A quantum Hall bilayer at total filling 2/3 of the lowest Landau level, with Yukawa repulsion

Spin-polarized electrons, half in each of two infinite planes, are confined to the lowest Landau level, at total filling ν = 2/3, with no tunnelling. Lengths are in magnetic lengths ℓ, and energies in e²/ℓ. The pair potential is v(r) = exp(−r)/r, with transform v̂(k) = 2π/√(k² + 1). Between the layers it is v_o = v(√(r² + d²)), for separations d = 0.2, 1 and 2. We bound ε, the least interaction energy per particle less the uniform mean field, in this projected model.

Bounds are rounded outwards: lower ones and their terms down, and upper ones (the trial states' energies) up. Gaps and percentages come from the printed numbers.

A particle has on average aₘ ≥ 0 partners of relative angular momentum m in its own layer, and bₘ ≥ 0 in the other. The guiding centres Rⱼ have three nonnegative structure factors s = ⟨|Σⱼσⱼ exp(ik·Rⱼ)|²⟩/N, averaged over angles. In s₊, σ = 1 and the mean density's peak is removed; in s₋, σ = ±1 by layer; and in sₓ, σ flips the layer. With [f] = ∫s f exp(−x/2) dx, x = k² and Laguerre's Lₘ(x),

aₘ = 2/3 − 2(−1)ᵐ + ([Lₘ]₊ + [Lₘ]₋)/2, bₘ = 2/3 + ([Lₘ]₊ − [Lₘ]₋)/2, [Lₘ]ₓ = (−1)ᵐ(2 − bₘ).

The last relation holds because swapping a pair's labels is, by the statistics, swapping its positions. Likewise aₘ = 0 for even m. With U_± = (v̂ ± v̂_o)/(8π), ε = ε₀ + ([U₊]₊ + [U₋]₋)/2, where ε₀ = −½∫(U₊ + U₋) exp(−x/2) dx = −0.32784, rounded down. Since s ≥ 0, any W ≤ U has [W] ≤ [U], and any Y ≥ 0 has [Y] ≥ 0. A certificate is a W whose moment the constraints bound from below. Interval arithmetic proves each inequality for all x > 0.

d = 0.2.
W₊ = 0.214L₀ + 0.013L₁ = 0.227 − 0.013x ≤ U₊
W₋ = 0.043L₀ + 0.001L₁ = 0.044 − 0.001x ≤ U₋

x | 0.5 | 1 | 2 | 4 | 6 | 10 | 15
U₊ | 0.3639 | 0.3100 | 0.2464 | 0.1833 | 0.1502 | 0.1142 | 0.0906
W₊ | 0.2205 | 0.2140 | 0.2010 | 0.1750 | 0.1490 | 0.0970 | 0.0320
U₋ | 0.0443 | 0.0436 | 0.0423 | 0.0403 | 0.0388 | 0.0365 | 0.0344
W₋ | 0.0435 | 0.0430 | 0.0420 | 0.0400 | 0.0380 | 0.0340 | 0.0290

So [W₊]₊ + [W₋]₋ = 0.486 − 0.454ν + 0.171b₀ + 0.014a₁ + 0.012b₁, and ε ≥ −0.32784 + 0.09166 = −0.23618.

d = 1.
W₊ = 0.154L₀ + 0.0115L₁ = 0.1655 − 0.0115x ≤ U₊
W₋ = 0.13L₀ + 0.0115L₁ = 0.1415 − 0.0115x ≤ U₋
Y = 0.001L₀ ≥ 0

x | 0.5 | 1 | 2.3 | 5 | 7 | 10 | 15
U₊ | 0.2641 | 0.2198 | 0.1600 | 0.1109 | 0.0936 | 0.0781 | 0.0636
W₊ | 0.1598 | 0.1540 | 0.1391 | 0.1080 | 0.0850 | 0.0505 | −0.0070
U₋ | 0.1441 | 0.1338 | 0.1152 | 0.0933 | 0.0832 | 0.0726 | 0.0614
W₋ | 0.1358 | 0.1300 | 0.1151 | 0.0840 | 0.0610 | 0.0265 | −0.0310
Y | 0.0010 | 0.0010 | 0.0010 | 0.0010 | 0.0010 | 0.0010 | 0.0010

So [W₊]₊ + [W₋]₋ − [Y]ₓ = 0.52 − 0.331ν + 0.025b₀ + 0.023a₁, and ε ≥ −0.32784 + 0.14966 = −0.17818.

d = 2.
W₊ = 0.1565L₀ + 0.015L₁ = 0.1715 − 0.015x ≤ U₊
W₋ = 0.1525L₀ + 0.015L₁ = 0.1675 − 0.015x ≤ U₋

x | 0.5 | 1 | 2 | 2.9 | 3.4 | 7 | 10 | 15
U₊ | 0.2217 | 0.1872 | 0.1489 | 0.1290 | 0.1210 | 0.0887 | 0.0755 | 0.0625
W₊ | 0.1640 | 0.1565 | 0.1415 | 0.1280 | 0.1205 | 0.0665 | 0.0215 | −0.0535
U₋ | 0.1865 | 0.1663 | 0.1398 | 0.1242 | 0.1174 | 0.0881 | 0.0753 | 0.0625
W₋ | 0.1600 | 0.1525 | 0.1375 | 0.1240 | 0.1165 | 0.0625 | 0.0175 | −0.0575

So [W₊]₊ + [W₋]₋ = 0.558 − 0.343ν + 0.004b₀ + 0.03a₁, and ε ≥ −0.32784 + 0.16466 = −0.16318.

Upper bounds come from Hartree–Fock states. In a coherent one every electron is in the layers' even superposition, and in a staggered one each layer has its own shifted copy of the pattern.

State | d = 0.2 | d = 1 | d = 2
coherent uniform occupation | −0.1901 | −0.1351 | −0.1161
coherent stripes | −0.2032 (period 3.9) | −0.1455 (period 4) | −0.1242 (period 4)
coherent triangular Wigner crystal | −0.2069 (of holes) | −0.1485 (of holes) | −0.1265 (of holes)
coherent triangular crystal of 2-particle bubbles | −0.1979 (of holes) | −0.1415 (of holes) | −0.1212 (of holes)
staggered stripes | −0.1994 (period 8.9) | −0.1446 (period 5.3) | −0.1369 (period 4.1)
staggered triangular Wigner crystal | −0.1602 | −0.1474 | −0.1442
staggered square Wigner crystal | −0.1736 | −0.1497 | −0.1434

Optimized lower bounds follow, first from the pair constraints up to a given m, and last with one group of them left out.

Constraints | d = 0.2 | d = 1 | d = 2 | Time
s ≥ 0 alone | −0.3279 | −0.3279 | −0.3279 | –
m ≤ 1 | −0.2356 | −0.1761 | −0.1629 | 0.07 s
m ≤ 3 | −0.2356 | −0.1755 | −0.1583 | 0.1 s
m ≤ 5 | −0.2344 | −0.1753 | −0.1581 | 0.1 s
m ≤ 7 | −0.2331 | −0.1748 | −0.1581 | 0.2 s
m ≤ 11 | −0.2326 | −0.1744 | −0.1580 | 0.3 s
m ≤ 15 | −0.2324 | −0.1744 | −0.1580 | 0.4 s
m ≤ 19 | −0.2323 | −0.1743 | −0.1580 | 0.5 s
m ≤ 19 without the statistics' zeros | −0.2349 | −0.1743 | −0.1582 | –
m ≤ 18 without aₘ ≥ 0 | −0.2325 | −0.1854 | −0.1762 | –
m ≤ 19 without bₘ ≥ 0 | −0.2727 | −0.1809 | −0.1590 | –
m ≤ 19 without sₓ ≥ 0 | −0.2327 | −0.1746 | −0.1580 | –

With gaps relative to the best trial energy:
At d = 0.2, −0.2323 ≤ ε ≤ −0.2069 (12%).
At d = 1, −0.1743 ≤ ε ≤ −0.1497 (16%).
At d = 2, −0.1580 ≤ ε ≤ −0.1442 (9.6%).

The first amplitudes at the relaxations' optima are uncertified, and 0 means under 0.0005.

m | 0 | 1 | 2 | 3 | 4 | 5 | 6 | 7
pseudopotential Vₘ in a layer | 0.379 | 0.0684 | 0.0250 | 0.0116 | 0.00611 | 0.00350 | 0.00212 | 0.00135
d = 0.2, Vₘ across | 0.291 | 0.0659 | 0.0245 | 0.0114 | 0.00605 | 0.00347 | 0.00211 | 0.00134
d = 0.2, aₘ | 0 | 0 | 0 | 2.31 | 0 | 0 | 0 | 1.75
d = 0.2, bₘ | 0 | 0.42 | 2.92 | 0.62 | 0 | 0 | 0 | 0.83
d = 1, Vₘ across | 0.105 | 0.0391 | 0.0175 | 0.00891 | 0.00494 | 0.00292 | 0.00181 | 0.00117
d = 1, aₘ | 0 | 0 | 0 | 1.62 | 0 | 1.25 | 0 | 2.04
d = 1, bₘ | 0 | 0.47 | 2.99 | 0.75 | 0 | 0 | 0 | 0
d = 2, Vₘ across | 0.0306 | 0.0153 | 0.00828 | 0.00477 | 0.00289 | 0.00182 | 0.00118 | 0.000792
d = 2, aₘ | 0 | 0 | 0 | 0.44 | 0 | 4.95 | 0 | 0.49
d = 2, bₘ | 0 | 0.84 | 2.85 | 0.04 | 0 | 0.27 | 0 | 0.21